Completing the square for a well between two plateaus

(a) A particle on the line has H = −d²/dx² + V with V = −2 tanh³x + 20 tanh²x (ħ²/2m = 1). E₀ is its lowest energy. Bound E₀ from below by factorizing H, and from above by a trial state.
(b) As in (a), with V = −4 tanh³x + 20 tanh²x.
(c) As in (a), with V = −9 tanh³x + 20 tanh²x.

Bounds are rounded outwards (lower ones down, upper ones up). Gaps, and the percentages by which bounds miss, come from the rounded numbers as printed.

(a) Put t = tanh x ∈ (−1, 1), so that t′ = 1 − t² and V = 20t² − 2t³, which tends to 22 on the left and 18 on the right.

For real W(x), integrating ‖ψ′ + Wψ‖² by parts gives H = A†A + U, with A = d/dx + W and U = V + W′ − W². As A†A ≥ 0, E₀ ≥ inf U, and a number lies under U if the difference can be written with no negative term.

With W = at, U = −2t³ + (−a² − a + 20)t² + a, and inf U is largest near a = 3.77. For W = 15t/4,
  W′ = 15/4 − 15t²/4 and W² = 225t²/16
  U = −2t³ + 35t²/16 + 15/4
  U − 15/4 = 35t²/16 − 2t³ = t²(35/16 − 2t) ≥ 0
so E₀ ≥ 15/4 = 3.75.

With W = bt³ + at, U = −b²t⁶ − (2ab + 3b)t⁴ − 2t³ + (−a² − a + 3b + 20)t² + a, and inf U is largest near a = 3.88 and b = −0.177. For W = 31t/8 − 3t³/16,
  W′ = 9t⁴/16 − 71t²/16 + 31/8 and W² = 9t⁶/256 − 93t⁴/64 + 961t²/64
  U = −9t⁶/256 + 129t⁴/64 − 2t³ + 35t²/64 + 31/8
  U − 31/8 = −9t⁶/256 + 129t⁴/64 − 2t³ + 35t²/64 = (64/35)t²(t − 35/64)² + (9/256)t⁴(t + 1)(1 − t) + 1361t⁴/8960 ≥ 0
so E₀ ≥ 31/8 = 3.875.

Upper bound. The mean energy of any trial state is at least E₀. Take ψ = φ = e^(x/16) sech⁴x, so that ψ′/φ = 1/16 − 4t. Averaging over the normalized φ², (n + 8)⟨tⁿ⁺¹⟩ = n⟨tⁿ⁻¹⟩ + (1/8)⟨tⁿ⟩, so ⟨t⟩ = 1/64, ⟨t²⟩ = 57/512 and ⟨t³⟩ = 37/8192. Then
  kinetic = ⟨16t² − t/2 + 1/256⟩ = 57/32 − 1/128 + 1/256 = 455/256
  potential = ⟨−2t³ + 20t²⟩ = −37/4096 + 285/128 = 9083/4096
and E₀ ≤ 455/256 + 9083/4096 = 16363/4096 < 3.9949.

So 3.8750 ≤ E₀ ≤ 3.9949, a gap of 3.0% of the zero-point energy. Numerically (uncertified) E₀ ≈ 3.99404. On the same scale the lower bounds 3.7500 and 3.8750 miss it by 6.1% and 3.0%, and the upper by 0.022%. In the numerical state, and for the last W, ⟨A†A⟩ makes up 7% of E₀ − 31/8 and ⟨U − 31/8⟩ the other 93%.

(b) Put t = tanh x ∈ (−1, 1), so that t′ = 1 − t² and V = 20t² − 4t³, which tends to 24 on the left and 16 on the right.

With W = at, U = −4t³ + (−a² − a + 20)t² + a, and inf U is largest near a = 3.53. For W = 7t/2,
  W′ = 7/2 − 7t²/2 and W² = 49t²/4
  U = −4t³ + 17t²/4 + 7/2
  U − 7/2 = 17t²/4 − 4t³ = t²(17/4 − 4t) ≥ 0
so E₀ ≥ 7/2 = 3.5.

With W = bt³ + at, U = −b²t⁶ − (2ab + 3b)t⁴ − 4t³ + (−a² − a + 3b + 20)t² + a, and inf U is largest near a = 3.75 and b = −0.360. For W = 15t/4 − 3t³/8,
  W′ = 9t⁴/8 − 39t²/8 + 15/4 and W² = 9t⁶/64 − 45t⁴/16 + 225t²/16
  U = −9t⁶/64 + 63t⁴/16 − 4t³ + 17t²/16 + 15/4
  U − 15/4 = −9t⁶/64 + 63t⁴/16 − 4t³ + 17t²/16 = (64/17)t²(t − 17/32)² + (9/64)t⁴(t + 1)(1 − t) + 35t⁴/1088 ≥ 0
so E₀ ≥ 15/4 = 3.75.

Upper bound. Take ψ = φ = e^(x/6) sech⁴x, so that ψ′/φ = 1/6 − 4t. Averaging over the normalized φ², (n + 8)⟨tⁿ⁺¹⟩ = n⟨tⁿ⁻¹⟩ + (1/3)⟨tⁿ⟩, so ⟨t⟩ = 1/24, ⟨t²⟩ = 73/648 and ⟨t³⟩ = 47/3888. Then
  kinetic = ⟨16t² − 4t/3 + 1/36⟩ = 146/81 − 1/18 + 1/36 = 575/324
  potential = ⟨−4t³ + 20t²⟩ = −47/972 + 365/162 = 2143/972
and E₀ ≤ 575/324 + 2143/972 = 967/243 < 3.9795.

So 3.7500 ≤ E₀ ≤ 3.9795, a gap of 5.8% of the zero-point energy. Numerically (uncertified) E₀ ≈ 3.97589. On the same scale the lower bounds 3.5000 and 3.7500 miss it by 12% and 5.7%, and the upper by 0.091%. In the numerical state, and for the last W, ⟨A†A⟩ makes up 14% of E₀ − 15/4 and ⟨U − 15/4⟩ the other 86%.

(c) Put t = tanh x ∈ (−1, 1), so that t′ = 1 − t² and V = 20t² − 9t³, which tends to 29 on the left and 11 on the right.

With W = at, U = −9t³ + (−a² − a + 20)t² + a, and inf U is largest near a = 2.85. For W = 11t/4,
  W′ = 11/4 − 11t²/4 and W² = 121t²/16
  U = −9t³ + 155t²/16 + 11/4
  U − 11/4 = 155t²/16 − 9t³ = t²(155/16 − 9t) ≥ 0
so E₀ ≥ 11/4 = 2.75.

With W = bt³ + at, U = −b²t⁶ − (2ab + 3b)t⁴ − 9t³ + (−a² − a + 3b + 20)t² + a, and inf U is largest near a = 3.40 and b = −0.854. For W = 10t/3 − 2t³/3,
  W′ = 2t⁴ − 16t²/3 + 10/3 and W² = 4t⁶/9 − 40t⁴/9 + 100t²/9
  U = −4t⁶/9 + 58t⁴/9 − 9t³ + 32t²/9 + 10/3
  U − 10/3 = −4t⁶/9 + 58t⁴/9 − 9t³ + 32t²/9 = (729/128)t²(t − 64/81)² + (4/9)t⁴(t + 1)(1 − t) + 39t⁴/128 ≥ 0
so E₀ ≥ 10/3 > 3.33.

Upper bound. Take ψ = φ = e^(x/3) (sech x)^(11/3), so that ψ′/φ = 1/3 − 11t/3. Averaging over the normalized φ², (n + 22/3)⟨tⁿ⁺¹⟩ = n⟨tⁿ⁻¹⟩ + (2/3)⟨tⁿ⟩, so ⟨t⟩ = 1/11, ⟨t²⟩ = 7/55 and ⟨t³⟩ = 1/35. Then
  kinetic = ⟨121t²/9 − 22t/9 + 1/9⟩ = 77/45 − 2/9 + 1/9 = 8/5
  potential = ⟨−9t³ + 20t²⟩ = −9/35 + 28/11 = 881/385
and E₀ ≤ 8/5 + 881/385 = 1497/385 < 3.89.

So 3.33 ≤ E₀ ≤ 3.89, a gap of 14% of the zero-point energy. Numerically (uncertified) E₀ ≈ 3.869. On the same scale the lower bounds 2.75 and 3.33 miss it by 29% and 14%, and the upper by 0.54%. In the numerical state, and for the last W, ⟨A†A⟩ makes up 25% of E₀ − 10/3 and ⟨U − 10/3⟩ the other 75%.